Young-diagram inequalities for an SU(4) strip with three sites, one triangle and one pentagon per cell

For each n ∈ ℤ, the sites aₙ, bₙ and cₙ have four states (colours), P swaps two sites, and

H = Σₙ [P(aₙ, bₙ) + P(bₙ, cₙ) + P(aₙ, cₙ) + P(bₙ, bₙ₊₁) + P(cₙ, aₙ₊₂)].

Bound the ground-state energy per cell, e, in exact rationals.

Bounds are rounded outwards (lower ones down, upper ones up), but values after ≈ are rounded to the nearest. The gap and percentages come from the printed bounds.

Averaged over n, let x = ⟨P(aₙ, bₙ) + P(bₙ, cₙ)⟩/2, y = ⟨P(aₙ, cₙ)⟩, z = ⟨P(bₙ, bₙ₊₁)⟩ and u = ⟨P(cₙ, aₙ₊₂)⟩, so that e = 2x + y + z + u. A block here is two groups of sites, with one coupling inside each and one between them. The sum P(A) of all swaps in a group equals Σ(column − row) over the boxes of its Young diagram, which has at most four rows and is written by row lengths. The swaps across are P(A; B) = P(A ∪ B) − P(A) − P(B), and α⊗β → γ gives the diagrams of A, B and A ∪ B. A block's lowest level, averaged over its images under the lattice's symmetries, is a linear inequality on the means, and a linear program combines these.

Single bonds give x ≥ −1, y ≥ −1, z ≥ −1 and u ≥ −1, so e ≥ −2 − 1 − 1 − 1 = −5. Such blocks of three or four gain nothing in x, y, z and u alone.

Blocks of five sites:
- P(b₁, a₂, c₂, b₃; b₂) is least for [211]⊗[1] → [2111], at −5 + 2 = −3, so x + z ≥ −3/2 (the last optimum had −2).
Then e = x + (x + z) + y + u ≥ −1 − 3/2 − 1 − 1 = −9/2 = −4.5. An optimal point is x = −1, y = −1, z = −1/2, u = −1. Such blocks of six gain nothing in x, y, z and u alone.

Bring in the uncoupled p = ⟨P(bₙ, aₙ₊₂) + P(cₙ, bₙ₊₂)⟩/2, which must cancel in the end:
- P(b₁, a₂, c₂, b₃, a₄; b₂) is least for [221]⊗[1] → [2211], at −5 + 2 = −3, tied with [311]⊗[1] → [3111], so 2x + 2z + p ≥ −3.
- 2P(b₁, a₃; c₁) − P(b₁, a₃) is least for [11]⊗[1] → [111], at 2(−3 + 1) − (−1) = −3, tied with [2]⊗[1] → [21], so 2x + 2u − p ≥ −3.
Then e = (1/2)(2x + 2z + p) + (1/2)(2x + 2u − p) + y ≥ −3/2 − 3/2 − 1 = −4. An optimal point is x = −2/3, y = −1, z = −2/3, u = −1, p = −1/3.

Bring in the uncoupled q = ⟨P(aₙ, aₙ₊₂) + P(cₙ, cₙ₊₂)⟩/2, which must cancel in the end:
- 3P(a₁, b₁, a₃; c₁) − P(a₁, b₁, a₃) is least for [111]⊗[1] → [1111], at 3(−6 + 3) − (−3) = −6, tied with [21]⊗[1] → [211] and [3]⊗[1] → [31], so 2x + 3y + 3u − p − q ≥ −6.
- P(a₁, b₁, b₃, c₃; c₁, a₃) is least for [211]⊗[2] → [2211], at −5 + 2 − 1 = −4, tied with [22]⊗[11] → [2211], [22]⊗[2] → [222] and [31]⊗[11] → [3111], so x + y + p + q ≥ −2.
Then e = (1/4)(2x + 3y + 3u − p − q) + (1/4)(x + y + p + q) + (3/4)(x + z) + (1/8)(2x + 2z + p) + (1/8)(2x + 2u − p) ≥ −3/2 − 1/2 − 9/8 − 3/8 − 3/8 = −31/8 = −3.875. An optimal point is x = −5/8, y = −7/8, z = −7/8, u = −7/8, p = 0, q = −1/2.

All two-group blocks of up to six among nine consecutive sites (ordered a₁, b₁, c₁, a₂, …), with 16 unknowns, give e ≥ −3.7914 from 12 inequalities, a separate certificate that is not printed. The uncoupled p and q were picked with hindsight, by trying subsets of the means in this program's certificate.

From above, take products of antisymmetrized blocks. A swap is −1 inside one, and between blocks its mean is the chance of equal colours. Periods of 1, 2, 3 and 4 cells were searched.
- Single sites, repeated every two cells: give colour 1 to a₁, a₂, colour 2 to b₁, c₂ and colour 3 to c₁, b₂. Then x = 0, y = 0, z = 0 and u = 0, so e ≤ 0.
- Pairs, repeated every four cells: antisymmetrize a₁c₁ in colours {1, 2}, b₁b₂ in colours {3, 4}, a₂c₂ in colours {1, 2}, a₃c₃ in colours {3, 4}, b₃b₄ in colours {1, 2} and a₄c₄ in colours {3, 4}. Then x = 0, y = −1, z = (−2×1 + 2×0)/4 = −1/2 and u = 0, so e ≤ −3/2 = −1.5.
- Up to four sites, repeated every three cells: antisymmetrize a₁b₁c₁ in colours {1, 2, 3}, a₂b₂c₂ in colours {1, 2, 4} and a₃b₃c₃ in colours {1, 3, 4}. Then x = −1, y = −1, z = 2/9 and u = 2/9, so e ≤ −23/9 ≈ −2.5556.

Numerically, weighted clusters of 8 sites certify e ≥ −3.833 (0.7 s for the best cluster tried), and a matrix-product state of bond dimension 32 certifies e ≤ −2.989 (13 s). The gap between the rational bounds −3.7914 (from all two-group blocks) and −23/9 is 1.24, about 29% of the best upper bound's depth below the infinite-temperature energy of 1.25.

The matrix-product state has x = −0.876, y = −0.917, z = −0.205, u = −0.115, p = 0.221 and q = 0.148 (uncertified).